Proving the ground-state spin of a seven-site cluster with 11 bonds as the repulsion varies

The seven sites have one orbital each, and the 11 bonds are 1–2–…–7, 1–5, 1–6, 2–6, 3–6 and 4–6. The Hamiltonian is H = −t Σ hᵢⱼ + U Σ nᵢ↑nᵢ↓, where hᵢⱼ = Σσ (c†ᵢσ cⱼσ + h.c.) hops along a bond. Here t = 1, so energies are in units of t.

E(S) is the finite model's lowest energy with five electrons and total spin S. Which spin is lowest at each point of 0.25 ≤ U ≤ 1.5?

Lower bounds are rounded down, intervals where the spin is proved are rounded inwards, and those that contain a crossing outwards. Percentages come from the printed intervals.

The one-electron levels are −3.537, −0.618 (twice), −0.307, 1.618 (twice) and 1.843, so five free electrons leave an open shell, with three in the two orbitals at −0.618. Values on a grid prove nothing in between, but each E is a minimum of functions linear in U, and so is concave. It therefore lies above the chord through any two lower bounds, between their points, and below the straight line ⟨H(U)⟩ of any one trial state, whose slope is that state's number of doubly occupied sites. The lower bounds below come from verified Cholesky factorizations (the numbers of multiplets are 490 for S = 1/2 and 224 for S = 3/2; 0.5 s in all), and the lines from the lowest state at each point, rounded upwards.

U | E(1/2) ≥ | line above E(1/2) | E(3/2) ≥ | line above E(3/2) | other spins ≥
0.25 | −8.6868 | −8.922 + 0.9414U | −8.4906 | −8.6138 + 0.4932U | −3.4615
0.71 | −8.2719 | −8.8841 + 0.8626U | −8.2714 | −8.5977 + 0.4598U | −3.4615
0.8 | −8.1949 | −8.8724 + 0.8471U | −8.2303 | −8.5928 + 0.4533U | −3.4615
1 | −8.0885 | −8.5598 + 0.4715U | −8.1411 | −8.58 + 0.439U | −3.4615
1.5 | −7.8650 | −8.5003 + 0.4237U | −7.9303 | −8.5367 + 0.4044U | −3.4615

The lines above E(3/2) from U = 1 and 1.5 meet at U ≈ 1.2514, at a height of −8.0306. The nearest rival chord, under E(1/2), is at −7.9761 there and clears both ends too, so S = 3/2 on that whole interval. Between U = 0.25 and 0.71, the chord under E(3/2) minus the line −8.922 + 0.9414U above E(1/2) goes from 0.19605 to −0.017794, which gives S = 1/2 from 0.25 up to 0.671. The points were chosen one at a time, each near the middle of a long stretch that was still open. Using every interval's chords and the lines from its two ends, they decide this much:

point added | proved | share of the range left open
0.25 and 1.5 | S = 1/2 on (0.25, 0.64); S = 3/2 on (1.25, 1.5) | 49%
1 | S = 1/2 on (0.25, 0.66); S = 3/2 on (0.86, 1.5) | 16%
0.8 | S = 1/2 on (0.25, 0.704); S = 3/2 on (0.721, 1.5) | 1.4%
0.71 | S = 1/2 on (0.25, 0.7106); S = 3/2 on (0.7117, 1.5) | 0.088%

The doublet and the quartet cross somewhere in 0.7106 ≤ U ≤ 0.7117. At U = 0.71 their lines' slopes are 0.8626 and 0.4598, so raising U favours the quartet.